The saturation field of the spin-(3/2, 2) Heisenberg chain with biquadratic and bicubic exchange

Each cell n ∈ ℤ has spins aₙ and bₙ of lengths 3/2 and 2 (ħ = 1), and

H = H₀ − h Sᶻ_total, with H₀ = Σₙ [aₙ·bₙ + bₙ·aₙ₊₁ − 0.1 [(aₙ·bₙ)² + (bₙ·aₙ₊₁)²] + 0.1 [(aₙ·bₙ)³ + (bₙ·aₙ₊₁)³]].

Bracket h_sat, the least h at which the polarized state is a ground state.

Bounds and percentage ranges are rounded outwards (lower ends down, upper ends up). Excesses come from the printed numbers.

The polarized state has ⟨H₀⟩ = 2 × 3 − 2 × 0.1 × 9 + 2 × 0.1 × 27 = 9.6 per cell. A magnon (one spin lowered by a step) of momentum k costs an eigenvalue of h + T, where the Hermitian matrix T has

T_aa = −6.1, T_bb = −4.575, T_ab = 1.525√3 (1 + e^(−ik)).

With u = cos k, det(h + T) = h² − 10.675h − (11163/800)u + 11163/800. This is h(h − 10.675) at k = 0 and (h − 6.1)(h − 4.575) at k = π. Over all k, the largest root in h occurs at k = 0. Below it a magnon lowers the energy, so h_sat ≥ h₁ = 10.675, where det(h + T) = −(11163/800)(u − 1).

N magnons that change H₀ by E prove h_sat ≥ −E/N. A site named twice is lowered twice. On Bloch sums of the magnon pairs a₁a₁, a₁b₁, a₁a₂ and b₁a₂ with momentum 0, H₀ changes by [[−14, 3.95, 0, 3.95], [3.95, −10.05, 1.525√3, 0], [0, 1.525√3, −12.2, 1.525√3], [3.95, 0, 1.525√3, −10.05]], with lowest level at most −18.7499, so h_sat ≥ 9.3749, not yet above h₁. Each row below limits the span from the first magnon to the last, in sites ordered a₁, b₁, a₂, …, which cramps the larger N.

N | greatest span | states | momentum | mean span | h_sat ≥ | above h₁?
2 | 48 | 98 | 0 | 1.7 | 10.8648 | yes
3 | 24 | 650 | 0 | 0.7 | 12.0644 | yes
4 | 12 | 909 | 0 | 3.8 | 11.7635 | yes
5 | 8 | 972 | 0 | 4.3 | 11.6344 | yes
6 | 6 | 841 | 0 | 4.2 | 11.8584 | yes

The three magnons favour a₁a₁a₁ (39%), a₁a₁b₁ (13%) and b₁a₂a₂ (13%), with the rest spread over other configurations.

From above, H is the sum of the translates of

K = a₁·b₁ + b₁·a₂ − (1/10) [(a₁·b₁)² + (b₁·a₂)²] + (1/10) [(a₁·b₁)³ + (b₁·a₂)³] − h[(1/2) (aᶻ₁ + aᶻ₂) + bᶻ₁],

whose polarized state lies below all its states with 1, 2, 3 and 4 magnons beyond h ≈ 10.675, 11.183, 12.7604 and 12.147 respectively (no larger number needs more than the highest of these), so h_sat ≤ 12.761. Longer runs of sites, and added terms that cancel between translates, give these upper bounds:

best cluster tried of each length | equal shares | best terms added | excess over 12.0644 | time
a₁b₁a₂ | 12.761 | 12.761 | 5.8% | 0.1 s
a₁…b₂ | 17.779 | 12.344 | 2.3% | 0.4 s
a₁…a₃ | 16.189 | 12.172 | 0.89% | 5 s

So 12.0644 ≤ h_sat ≤ 12.172, which exceeds h₁ by 13.0 to 14.1%. The lower bound comes from the row with N = 3 and greatest span 24, and the upper from the row a₁…a₃, by separate certificates that are not printed.

With coupling g on (aₙ·bₙ)³ + (bₙ·aₙ₊₁)³, and 2, 3 and 4 magnons kept within spans of only 32, 16 and 10 sites, which can understate or hide their binding:

g | h₁ | reached at | from 2 to 4 magnons | best upper bound on a₁…a₃
0.05 | 7.9625 | k = 0 | 8.7575 (N = 3) | 8.8742
0.15 | 13.3875 | k = 0 | 15.3995 (N = 3) | 15.5052
0.2 | 16.1 | k = 0 | 18.7443 (N = 3) | 18.8532
0.3 | 21.525 | k = 0 | 25.4452 (N = 3) | 25.5659
0.4 | 26.95 | k = 0 | 32.1524 (N = 3) | 32.2878